Local energies of the spin-1 XXZ chain with a field along z

Each site n ∈ ℤ has a spin Sₙ of length 1 (ħ = 1), and

H = Σₙ [SˣₙSˣₙ₊₁ + SʸₙSʸₙ₊₁ + 2 SᶻₙSᶻₙ₊₁ − 3 Sᶻₙ].

Bound the ground-state energy per site, e, by Barta's inequality with Jastrow functions.

Bounds are rounded outwards (lower ones down, upper ones and ⟨H⟩ up), but a fraction's decimal after ≈ is rounded to the nearest. Gaps come from the printed bounds.

Turning S₁, S₃, … by π about z leaves no positive off-diagonal element. The ground state is then nonnegative, so for any ψ > 0, e is an average of the local energy Hψ/ψ per site over configurations, and at least its minimum. For spins of length s and z component m, put ψ = φ Π √binomial(2s, s + m). A step from m to m ± 1 then contributes s ∓ m in place of a square root. In patterns, +, 0 and − are m = 1, 0 and −1.

For φ = 1 the local energy is −1 on the repeated pattern +, 5 on −, −2.5 on +0, −4 on +−, −3 on ++− and −3.25 on +0+−, and a search of all patterns finds nothing lower than −4.

For φ = Πₙ u^((Sᶻₙ)²), lowering Sᶻₙ and raising Sᶻₙ₊₁ multiplies φ by u^(−2Sᶻₙ + 2Sᶻₙ₊₁ + 2) (with the values before the move).

pattern | local energy | at u = 5/3
+ | −1 | −1.0000
0 | −u² | −2.7778
− | 5 | 5.0000
+0 | −2.5 | −2.5000
+− | −2 − 2u⁻² | −2.7200
+000 | −1.25 − 0.5u² | −2.6389

Each piece of the local energy depends on at most two consecutive spins, so a configuration is a path through overlapping words, and the lowest is a cycle. The table shows a few, including the lowest from a search of them all, the pattern 0, so e ≥ −25/9 ≈ −2.7778. In units of 1/225, the pieces that depend on a word's last spin and on none later add up to −225 on ++, −225 on +0, 63 on +−, −900 on 0+, −625 on 00, 450 on 0−, −1287 on −+, −225 on −0, 1125 on −−. With V equal to 0 on +, −275 on 0, −662 on −, adding V(word without its first spin) − V(word without its last) brings each to −625 or more.

For φ = Πₙ u^((Sᶻₙ)²) v^(SᶻₙSᶻₙ₊₁), lowering Sᶻₙ and raising Sᶻₙ₊₁ multiplies φ by u^(−2Sᶻₙ + 2Sᶻₙ₊₁ + 2) v^(−Sᶻₙ₋₁ + Sᶻₙ − Sᶻₙ₊₁ + Sᶻₙ₊₂ − 1).

pattern | local energy | at u = 15/14, v = 3/5
+ | −1 | −1.0000
0 | −u²v⁻¹ | −1.9133
− | 5 | 5.0000
+0 | −1.5 − v | −2.1000
+− | −2 − 2u⁻²v³ | −2.37632
++− | −5/3 − (4/3)u⁻²v | −2.3636
+000 | −1.25 − 0.25(u²v⁻² + u²) | −2.3342
++000 | −0.8 − 0.4v⁻¹ − 0.2(u²v⁻² + u²) | −2.3340

With words of four spins, the search finds no cycle below the pattern +−, so e ≥ −2.37632.

A matrix-product state of bond dimension 32 gives e ≤ −2.199. Each row below optimizes one factor for every product of z components of its type, but for the conserved total, whose factor affects only ⟨H⟩ and is tuned for that. The factors printed above were simplified, so a row of the same type can do better. A gap is the distance to −2.199 as a fraction of |e| ≈ 2.199.

products | factors | e ≥ | gap | some lowest patterns | ⟨H⟩ in ψ | time without ⟨H⟩
one site | 1 | −2.733 | 24% | 0, +− | −1.612 | 0.01 s
pairs, distance ≤ 1 | 2 | −2.360 | 7.3% | +−, ++−, ++000 | −2.094 | 0.01 s
pairs, distance ≤ 2 | 3 | −2.360 | 7.3% | +−, ++−, +000 | −2.089 | 0.01 s
pairs, distance ≤ 3 | 4 | −2.348 | 6.8% | +000, ++−+−, ++0000 | −2.119 | 0.04 s
pairs, distance ≤ 4 | 5 | −2.340 | 6.4% | +−, ++0000, ++00000 | not computed | 0.3 s
degree ≤ 4, distance ≤ 2 | 13 | −2.259 | 2.7% | +−, +++−−, ++00− | −2.143 | 0.06 s
degree ≤ 4, distance ≤ 3 | 26 | −2.242 | 2.0% | +00, +0+−, ++00− | −2.159 | 0.6 s

So local energies and that state give −2.242 ≤ e ≤ −2.199. The lower bound comes from the optimized factors of the row “degree ≤ 4, distance ≤ 3”, by a separate certificate that is not printed. For comparison, locally translation-invariant density matrices on five spins give e ≥ −2.235 (0.2 s), a gap of 0.036, which is 1.2 times narrower than the 0.043 of local energies. Altogether, with those density matrices, −2.235 ≤ e ≤ −2.199.